Rydberg blockade on a 24-site fragment of the simple cubic lattice, at detuning Δ = 0

Among 24 atoms, the blockaded pairs are 1–2, 1–4, 1–7, 2–8, 3–4, 3–9, 4–10, 5–6, 5–7, 5–14, 6–8, 7–8, 7–10, 7–16, 9–10, 9–11, 10–12, 10–17, 11–12, 12–19, 13–14, 13–15, 14–16, 15–16, 15–21, 16–17, 16–22, 17–18, 17–19, 17–23, 18–20, 18–24, 19–20, 21–22, 22–23, 23–24. No such pair may be doubly excited. In units of half the Rabi frequency, H = −Σ σˣᵢ − Δk on the allowed configurations, where k counts excited atoms and Δ = 0. Bound the lowest energy E₀.

Bounds, including those on Hψ/ψ, ⟨k⟩ and the cliques' levels, are rounded outwards (lower ones down, upper ones up). Widths come from the printed bounds.

Keeping the blockade only inside the cliques {1,2}, {3,4}, {5,6}, {7,8}, {9,11}, {10,12}, {13,14}, {15,21}, {16,22}, {17,19}, {18,20}, {23,24} enlarges the space, which can only lower the energy. Each clique is then a superatom whose drive grows as √size, with lowest level −√2 > −1.415, so E₀ ≥ −12×1.415 = −16.98.

Off-diagonal elements are ≤ 0, so E₀ ≥ min Hψ/ψ for any ψ > 0 (Barta). The N(k) configurations with k excitations leave at most F(k) atoms free to be excited. Take ψ = 0.71ᵏ. Then Hψ/ψ (last column) is lowest for an excited set that leaves the most free:
k | N | such a set | its free atoms | F | −k/0.71 − 0.71F ≥
0 | 1 | {} | {1…24} | 24 | −17.04
1 | 24 | {2} | {3…7,9…24} | 21 | −16.32
2 | 240 | {2,6} | {3,4,7,9…24} | 19 | −16.31
3 | 1316 | {1,3,8} | {5,10…24} | 16 | −15.59
4 | 4373 | {1,3,5,8} | {10,11,12,13,15…24} | 14 | −15.58
5 | 9184 | {1,3,5,8,11} | {10,13,15…24} | 12 | −15.57
6 | 12,356 | {1,3,5,8,10,11} | {13,15,16,18…24} | 10 | −15.56
7 | 10,608 | {1,3,5,8,10,11,13} | {16,18…24} | 8 | −15.54
8 | 5717 | {1,3,5,8,10,11,13,16} | {18,19,20,21,23,24} | 6 | −15.53
9 | 1876 | {1,3,5,8,10,11,13,16,21} | {18,19,20,23,24} | 5 | −16.23
10 | 354 | {1,3,5,8,10,11,13,16,19,21} | {18,23,24} | 3 | −16.22
11 | 36 | {1,3,5,8,10,11,13,16,18,19,21} | {23} | 1 | −16.21
12 | 2 | {1,3,5,8,10,11,13,16,18,19,21,23} | {} | 0 | −16.91
So this ψ gives E₀ ≥ −17.04. From above, ψ = 0.65ᵏ weights the rows by N×0.4225ᵏ, mostly k = 1 (2.0%), k = 2 (8.3%), k = 3 (19.1%), k = 4 (26.9%), k = 5 (23.8%), k = 6 (13.6%), k = 7 (4.9%) and k = 8 (1.1%). The unrounded weights give ⟨k⟩ ≥ 4.287, so E₀ ≤ −(2/0.65)⟨k⟩ ≤ −13.19.

Now let ψ be any function of k. Barta gives E₀ ≥ −15.61 if every ratio r(k) = ψ(k+1)/ψ(k) has F(k)r(k) ≤ 15.61 − k/r(k−1). Rounding each down:
  r(0) = 15.61/24 → 0.6504
  r(1) = (15.61 − 1/0.6504)/21 → 0.6701
  r(2) = (15.61 − 2/0.6701)/19 → 0.6644
  r(3) = (15.61 − 3/0.6644)/16 → 0.6934
  r(4) = (15.61 − 4/0.6934)/14 → 0.7029
  r(5) = (15.61 − 5/0.7029)/12 → 0.708
  r(6) = (15.61 − 6/0.708)/10 → 0.7135
  r(7) = (15.61 − 7/0.7135)/8 → 0.7249
  r(8) = (15.61 − 8/0.7249)/6 → 0.7623
  r(9) = (15.61 − 9/0.7623)/5 → 0.7607
  r(10) = (15.61 − 10/0.7607)/3 → 0.8214
  r(11) = (15.61 − 11/0.8214)/1 → 2.2182
and finally 15.61 − 12/2.2182 ≈ 10 ≥ 0. This is a tridiagonal eigenproblem with squared off-diagonals (k+1)F(k) = 24, 42, 57, 64, 70, 72, 70, 64, 54, 50, 33, 12. Rayleigh's upper bound replaces F(k) by its mean (k+1)N(k+1)/N(k), giving 24, 2²×240/24 ≈ 40.0, 3²×1316/240 ≈ 49.4, 4²×4373/1316 ≈ 53.2, 5²×9184/4373 ≈ 52.5, 6²×12356/9184 ≈ 48.4, 7²×10608/12356 ≈ 42.1, 8²×5717/10608 ≈ 34.5, 9²×1876/5717 ≈ 26.6, 10²×354/1876 ≈ 18.9, 11²×36/354 ≈ 12.3, 12²×2/36 ≈ 8.00.

Barta's and Rayleigh's bounds, each optimized separately, with parameters counted after symmetry and widths relative to the 13.4272 that driving provably gains:
  ψ(k), from the two tridiagonal eigenvalues (12 parameters): [−15.6074, −13.2173], 18%
  a factor per excited atom (4 parameters): [−16.9706, −13.2669], 28%
  × a function of k (15 parameters, 0.3 s): [−15.6074, −13.2818], 17%
  × a factor per free atom (19 parameters, 0.4 s): [−13.9712, −13.4035], 4.2%
  × second-neighbour pair factors (27 parameters, 0.6 s): [−13.8053, −13.4080], 3.0%
  eigenvector (all 46,087 configurations, 0.1 s): [−13.4273, −13.4272]

Elsewhere ψ(k) gives [−5.23, −5.00] at Δ = −4, [−31.07, −27.34] at Δ = 2 and [−240.61, −240.39] at Δ = 20. For large Δ the ends approach −12Δ − 12/Δ and −12Δ − 8.00/Δ.